A sum of squares for a Heisenberg magnet on a graph of nine sites and twelve bonds

Site i has spin sᵢ and spin vector Sᵢ (ħ = 1). Enclose the lowest eigenvalue E₀ of
  (a) H = S₁·S₂ + S₂·S₃ + S₂·S₄ + S₂·S₅ + S₃·S₄ + S₄·S₅ + S₅·S₆ + S₅·S₇ + S₆·S₇ + S₆·S₈ + S₇·S₈ + S₇·S₉, with all spins 1/2
  (b) H = 3S₁·S₂ + S₂·S₃ + 3S₂·S₄ + S₂·S₅ + S₃·S₄ + 2S₄·S₅ + 2S₅·S₆ + S₅·S₇ + 3S₆·S₇ + S₆·S₈ + S₇·S₈ + 3S₇·S₉, with all spins 1/2

Bounds are rounded outwards (lower ones down, upper ones up). Percentages come from the rounded numbers as printed.

(a) The aim is to write the energy as a constant plus squares A†A, whose means cannot be negative. Write [i j] for 4Sᵢ·Sⱼ. For spins ½, [i j]² = 3 − 2[i j] and [i j][j k] + [j k][i j] = 2[i k]. H is unchanged by the site permutation (1 9)(2 7)(3 8)(4 6). Average the ground state over the group that this generates, and write ≃ between operators that then have equal means. Let K = 4H ≃ 2[1 2] + 2[2 3] + 2[2 4] + 2[2 5] + 2[3 4] + 2[4 5], and take
  A₁ = 4 + [1 2] + [2 3] + [2 4] + [2 5]
    A₁² = 28 + 6[1 2] + 6[2 3] + 6[2 4] + 6[2 5] + 2[1 3] + 2[1 4] + 2[1 5] + 2[3 4] + 2[3 5] + 2[4 5]
  A₂ = [1 3] + [1 4] + [1 5]
    A₂² = 9 − 2[1 3] + 2[3 4] + 2[3 5] − 2[1 4] + 2[4 5] − 2[1 5]
  A₃ = 4 + [3 4] + [4 5]
    A₃² = 22 + 6[3 4] + 6[4 5] + 2[3 5]
Let W = 3A₁² + 3A₂² + A₃², and compare it with the energy term by term:
operator | coefficient in W | in 9K
[1 2] | 3·6 = 18 | 18
[2 3] | 3·6 = 18 | 18
[2 4] | 3·6 = 18 | 18
[2 5] | 3·6 = 18 | 18
[3 4] | 3·2 + 3·2 + 6 = 18 | 18
[4 5] | 3·2 + 3·2 + 6 = 18 | 18
[1 3] | 3·2 + 3·(−2) = 0 | 0
[1 4] | 3·2 + 3·(−2) = 0 | 0
[1 5] | 3·2 + 3·(−2) = 0 | 0
[3 5] | 3·2 + 3·2 + 2 = 14 | 0
1 | 3·28 + 3·9 + 22 = 133 | 0
So 9K ≃ W − 133 − 14[3 5]. As ⟨W⟩ ≥ 0 and each bracket is −3 or 1, 4E₀ ≥ (−133 − 14)/9 = −49/3 ≥ −16.3334.

For an upper bound, take a + b + c + d, where a = (1,2)(3,4)(5,6)(7,9), b = (1,2)(3,4)(5,7)(6,8), c = (1,2)(4,5)(6,8)(7,9), d = (2,5)(3,4)(6,8)(7,9) are products of singlets (↑↓ − ↓↑)/√2, with the free spin up. Between two of them, Sᵢ·Sⱼ is −3/4 or 3/4 times the overlap if their bonds link i to j in an odd or even number of steps, and otherwise 0. So
  ⟨a|H|a⟩ = (3/4)(−1 − 1 − 1 − 1) = −3
  ⟨a|b⟩ = 1/4, ⟨a|H|b⟩ = (3/16)(−1 − 1 − 1 − 1 + 1 − 1 − 1 − 1) = −9/8
  ⟨a|c⟩ = 1/4, ⟨a|H|c⟩ = (3/16)(−1 − 1 − 1 − 1 − 1 − 1) = −9/8
  ⟨a|d⟩ = 1/4, ⟨a|H|d⟩ = (3/16)(−1 − 1 − 1 − 1 − 1 − 1) = −9/8
  ⟨b|H|b⟩ = (3/4)(−1 − 1 − 1 − 1) = −3
  ⟨b|c⟩ = 1/4, ⟨b|H|c⟩ = (3/16)(−1 − 1 − 1 − 1 − 1 − 1) = −9/8
  ⟨b|d⟩ = 1/4, ⟨b|H|d⟩ = (3/16)(−1 − 1 − 1 − 1 − 1 − 1) = −9/8
  ⟨c|H|c⟩ = (3/4)(−1 − 1 − 1 − 1) = −3
  ⟨c|d⟩ = 1/4, ⟨c|H|d⟩ = (3/16)(−1 − 1 + 1 − 1 − 1 − 1 − 1 − 1) = −9/8
  ⟨d|H|d⟩ = (3/4)(−1 − 1 − 1 − 1) = −3
and ⟨H⟩ = [−3 + 2·(−9/8) + 2·(−9/8) + 2·(−9/8) − 3 + 2·(−9/8) + 2·(−9/8) − 3 + 2·(−9/8) − 3]/[1 + 2·(1/4) + 2·(1/4) + 2·(1/4) + 1 + 2·(1/4) + 2·(1/4) + 1 + 2·(1/4) + 1] = −51/14 ≤ −3.6428.

Hence −4.0834 ≤ E₀ ≤ −3.6428, a gap of 12% of the trial energy's depth below the spectrum's mean (at 0). Numerically (uncertified) E₀ ≈ −3.7949, so the lower bound has 65% of the slack.

(b) Average as before. Let K = 4H ≃ 6[1 2] + 2[2 3] + 6[2 4] + 2[2 5] + 2[3 4] + 4[4 5], and take
  A₁ = 13 + [5 7] + 3[6 7] + [7 8] + 4[7 9]
    A₁² = 250 + 24[5 7] + 60[6 7] + 24[7 8] + 72[7 9] + 6[5 6] + 2[5 8] + 8[5 9] + 6[6 8] + 24[6 9] + 8[8 9] ≃ 250 + 24[2 5] + 60[2 4] + 24[2 3] + 72[1 2] + 6[4 5] + 2[3 5] + 8[1 5] + 6[3 4] + 24[1 4] + 8[1 3]
  A₂ = 5 − 3[1 3] − 6[1 4] − 3[1 5]
    A₂² = 187 − 48[1 3] − 132[1 4] − 48[1 5] + 36[3 4] + 18[3 5] + 36[4 5]
  A₃ = [4 5] − [6 7] − [6 8]
    A₃² = 9 − 2[4 5] − 2[4 5][6 7] − 2[4 5][6 8] − 2[6 7] + 2[7 8] − 2[6 8] ≃ 9 − 2[4 5] − 2[2 4][5 6] − 2[3 4][5 6] − 2[2 4] + 2[2 3] − 2[3 4]
  A₄ = 8 + [4 5] + 2[5 6] + [6 7] + [6 8]
    A₄² = 85 + 14[4 5] + 24[5 6] + 14[6 7] + 14[6 8] + 4[4 6] + 2[4 5][6 7] + 2[4 5][6 8] + 4[5 7] + 4[5 8] + 2[7 8] ≃ 85 + 38[4 5] + 14[2 4] + 14[3 4] + 4[4 6] + 2[2 4][5 6] + 2[3 4][5 6] + 4[2 5] + 4[3 5] + 2[2 3]
Let W = 6A₁² + A₂² + 6A₃² + 6A₄²:
operator | in W | in 72K
[1 2] | 6·72 = 432 | 432
[2 3] | 6·24 + 6·2 + 6·2 = 168 | 144
[2 4] | 6·60 + 6·(−2) + 6·14 = 432 | 432
[2 5] | 6·24 + 6·4 = 168 | 144
[3 4] | 6·6 + 36 + 6·(−2) + 6·14 = 144 | 144
[4 5] | 6·6 + 36 + 6·(−2) + 6·38 = 288 | 288
[3 5] | 6·2 + 18 + 6·4 = 54 | 0
[1 5] | 6·8 − 48 = 0 | 0
[1 4] | 6·24 − 132 = 12 | 0
[1 3] | 6·8 − 48 = 0 | 0
[2 4][5 6] | 6·(−2) + 6·2 = 0 | 0
[3 4][5 6] | 6·(−2) + 6·2 = 0 | 0
[4 6] | 6·4 = 24 | 0
1 | 6·250 + 187 + 6·9 + 6·85 = 2251 | 0
So 72K ≃ W − 2251 − 24[2 3] − 24[2 5] − 54[3 5] − 12[1 4] − 24[4 6]. Thus 4E₀ ≥ (−2251 − 24 − 24 − 54 − 12 − 24)/72 = −2389/72 ≥ −33.1806.

For an upper bound, take 4a + 3b + 2c + 2d, where a = (1,2)(3,4)(5,6)(7,9), b = (1,2)(4,5)(6,8)(7,9), c = (1,2)(3,9)(4,5)(6,7), d = (1,3)(2,4)(5,6)(7,9). So
  ⟨a|H|a⟩ = (3/4)(−3 − 1 − 2 − 3) = −27/4
  ⟨a|b⟩ = 1/4, ⟨a|H|b⟩ = (3/16)(−3 − 1 − 2 − 2 − 1 − 3) = −9/4
  ⟨a|c⟩ = 1/4, ⟨a|H|c⟩ = (3/16)(−3 − 1 − 2 − 2 + 1 − 3 − 3) = −39/16
  ⟨a|d⟩ = 1/2, ⟨a|H|d⟩ = (3/8)(−3 + 1 − 3 − 1 − 2 − 3) = −33/8
  ⟨b|H|b⟩ = (3/4)(−3 − 2 − 1 − 3) = −27/4
  ⟨b|c⟩ = 1/4, ⟨b|H|c⟩ = (3/16)(−3 − 2 − 3 − 1 + 1 − 3) = −33/16
  ⟨b|d⟩ = 1/8, ⟨b|H|d⟩ = (3/32)(−3 + 1 − 3 + 1 − 1 − 2 − 2 − 1 − 3) = −39/32
  ⟨c|H|c⟩ = (3/4)(−3 − 2 − 3) = −6
  ⟨c|d⟩ = 1/8, ⟨c|H|d⟩ = (3/32)(−3 + 1 − 3 + 1 − 1 − 2 − 2 + 1 − 3 − 3) = −21/16
  ⟨d|H|d⟩ = (3/4)(−3 − 2 − 3) = −6
and ⟨H⟩ = [16·(−27/4) + 24·(−9/4) + 16·(−39/16) + 16·(−33/8) + 9·(−27/4) + 12·(−33/16) + 12·(−39/32) + 4·(−6) + 8·(−21/16) + 4·(−6)]/[16 + 24·(1/4) + 16·(1/4) + 16·(1/2) + 9 + 12·(1/4) + 12·(1/8) + 4 + 8·(1/8) + 4] = −3405/452 ≤ −7.5331.

Hence −8.2952 ≤ E₀ ≤ −7.5331, a gap of 10% of the trial energy's depth below the spectrum's mean (at 0). Numerically E₀ ≈ −7.7697, so the lower bound has 69% of the slack.